Free energy of a lattice gas with plaquette interactions

Each site of the infinite square lattice is empty (0) or occupied (1). Every 2×2 block has Boltzmann weight 1 with no particle, just an adjacent pair or just a diagonal pair; 2 with three particles or four particles; and is otherwise forbidden. Bound κ = lim Z^(1/N), where Z sums these weights on a rectangle of N sites with free boundaries. The free energy per site is −kT ln κ.

Bounds are rounded outwards (lower ones down, upper ones up), and the gaps between them come from the printed numbers.

Let λₙ and μₙ be the growth factors of Z per row on an open strip and on a cylinder, with rows of n sites. Building Z column by column instead uses a matrix S that is symmetric, because the weights are mirror symmetric. Rayleigh's principle for S, with half of a strip as trial vector, gives κ^(n−m) ≥ λₙ/λₘ for odd m < n, and tr Sⁿ gives κⁿ ≤ μₙ for even n (Calkin–Wilf).

Each growth factor is the top eigenvalue of a transfer matrix T. Rows equivalent under spatial symmetry form one class, as do those joined by a slash, which continue alike. Entry (i, j) sums the weights of all rows of class j that can follow one of class i. Rows that are forbidden, or that nothing can follow, are left out.

Strip of 1, on 0, 1: T = [1 1; 1 1], so λ₁ = 2.
Strip of 2, on 00, 01, 11: T = [1 0 1; 0 2 2; 1 4 2] has the characteristic factor x³ − 5x² − x + 6, so λ₂ ≈ 4.9576.
Cylinder of 2, joined both ways round, on 00, 01, 11: T = [1 0 1; 0 2 4; 1 8 4] has the characteristic factor x³ − 7x² − 19x + 26, so μ₂ ≈ 8.8200.
Strip of 3, on 000, 001, 010/101, 011, 111: T = [1 0 0 0 1; 0 1 0 1 2; 0 0 2 4 4; 0 1 4 6 4; 1 4 8 8 4] maps (21, 57, 155, 208, 291) to (312, 847, 2306, 3089, 4317), so 4317/291 ≤ λ₃ ≤ 2306/155. Numerically, λ₃ ≈ 14.851.
Cylinder of 3, on 000, 001, 011, 111: T = [1 0 0 1; 0 1 1 4; 0 1 10 8; 1 12 24 8] maps (12, 55, 161, 279) to (291, 1332, 3897, 6768), so 3897/161 ≤ μ₃ ≤ 6768/279. Numerically, μ₃ ≈ 24.231.
Strip of 4, on 0000, 0001, 0010, 0011, 0101, 0110, 0111, 1001, 1011, 1111: T = [1 0 0 0 0 0 0 0 0 1; 0 1 0 0 0 0 1 0 0 2; 0 0 1 2 0 0 2 0 1 4; 0 0 2 3 0 0 4 0 2 4; 0 0 0 0 2 2 8 0 4 8; 0 0 0 0 4 2 8 1 8 8; 0 1 2 4 8 4 12 2 12 8; 0 0 0 0 0 1 4 1 0 4; 0 0 1 2 4 4 12 0 6 8; 1 4 8 8 16 8 16 4 16 8] maps (7, 19, 45, 61, 121, 143, 205, 51, 164, 292) to (299, 808, 1909, 2589, 5160, 6109, 8759, 2182, 7003, 12455), so 1909/45 ≤ λ₄ ≤ 2182/51. Numerically, λ₄ ≈ 42.680.
Cylinder of 4, on 0000, 0001, 0011, 0101, 0111, 1111: T = [1 0 0 0 0 1; 0 1 0 0 1 4; 0 0 3 0 8 8; 0 0 0 2 16 16; 0 1 8 8 36 16; 1 16 32 32 64 16] maps (2, 9, 26, 51, 81, 140) to (142, 650, 1846, 3638, 5781, 10034), so 142/2 ≤ μ₄ ≤ 650/9. Numerically, μ₄ ≈ 71.463.

Each eigenvalue lies between a Rayleigh quotient and the largest ratio (Tv)ᵢ/vᵢ of a positive vector (Collatz–Wielandt), and what follows uses those enclosures unrounded, or the exact values. The table skips some odd n, takes the best m, and gives the least gap so far in ln κ over the estimated entropy, Δ ≈ 0.457 per site.
n | m | κ ≥ | κ ≤ | gap/Δ | time
2 | 1 | 2.4787 | 2.9699 | 40% | <0.01 s
3 | 1 | 2.7249 | – | 19% | <0.01 s
4 | 3 | 2.8739 | 2.9076 | 2.6% | <0.01 s
5 | 3 | 2.8943 | – | 1.0% | <0.01 s
6 | 5 | 2.9019 | 2.9053 | 0.26% | <0.01 s
8 | 7 | 2.90478 | 2.90511 | 0.025% | <0.01 s
10 | 9 | 2.905066 | 2.905099 | 0.0025% | <0.01 s
12 | 11 | 2.9050946 | 2.9050978 | 0.00024% | 0.03 s
14 | 13 | 2.90509742 | 2.90509775 | 2.5×10⁻⁵% | 0.1 s
16 | 15 | 2.905097709 | 2.905097741 | 2.4×10⁻⁶% | 0.6 s

Parity matters here: λ₃/λ₂ = 2.996 exceeds κ and μ₃^(1/3) = 2.894 is below κ. The trial vector may also weight the states 0, 1 along each side of the strip: (1, 2) lifts √(λ₃/λ₁) from 2.7249 to 2.8954, and (1, 2) lifts √(λ₅/λ₃) from 2.894312 to 2.905047.

Altogether 1.066467024 ≤ ln κ ≤ 1.066467036. With all weights raised to the powers 1 ∓ 0.0005, μ₁₆ gives κ ≤ 2.904211933 and κ ≤ 2.905983889. As ln κ is convex in that power, chords to κ ≥ 2.905097709 bound its slope, the mean log weight per site: 0.609901 ≤ ⟨ln w⟩ ≤ 0.609994. So the entropy has 0.456473 ≤ ln κ − ⟨ln w⟩ ≤ 0.456567.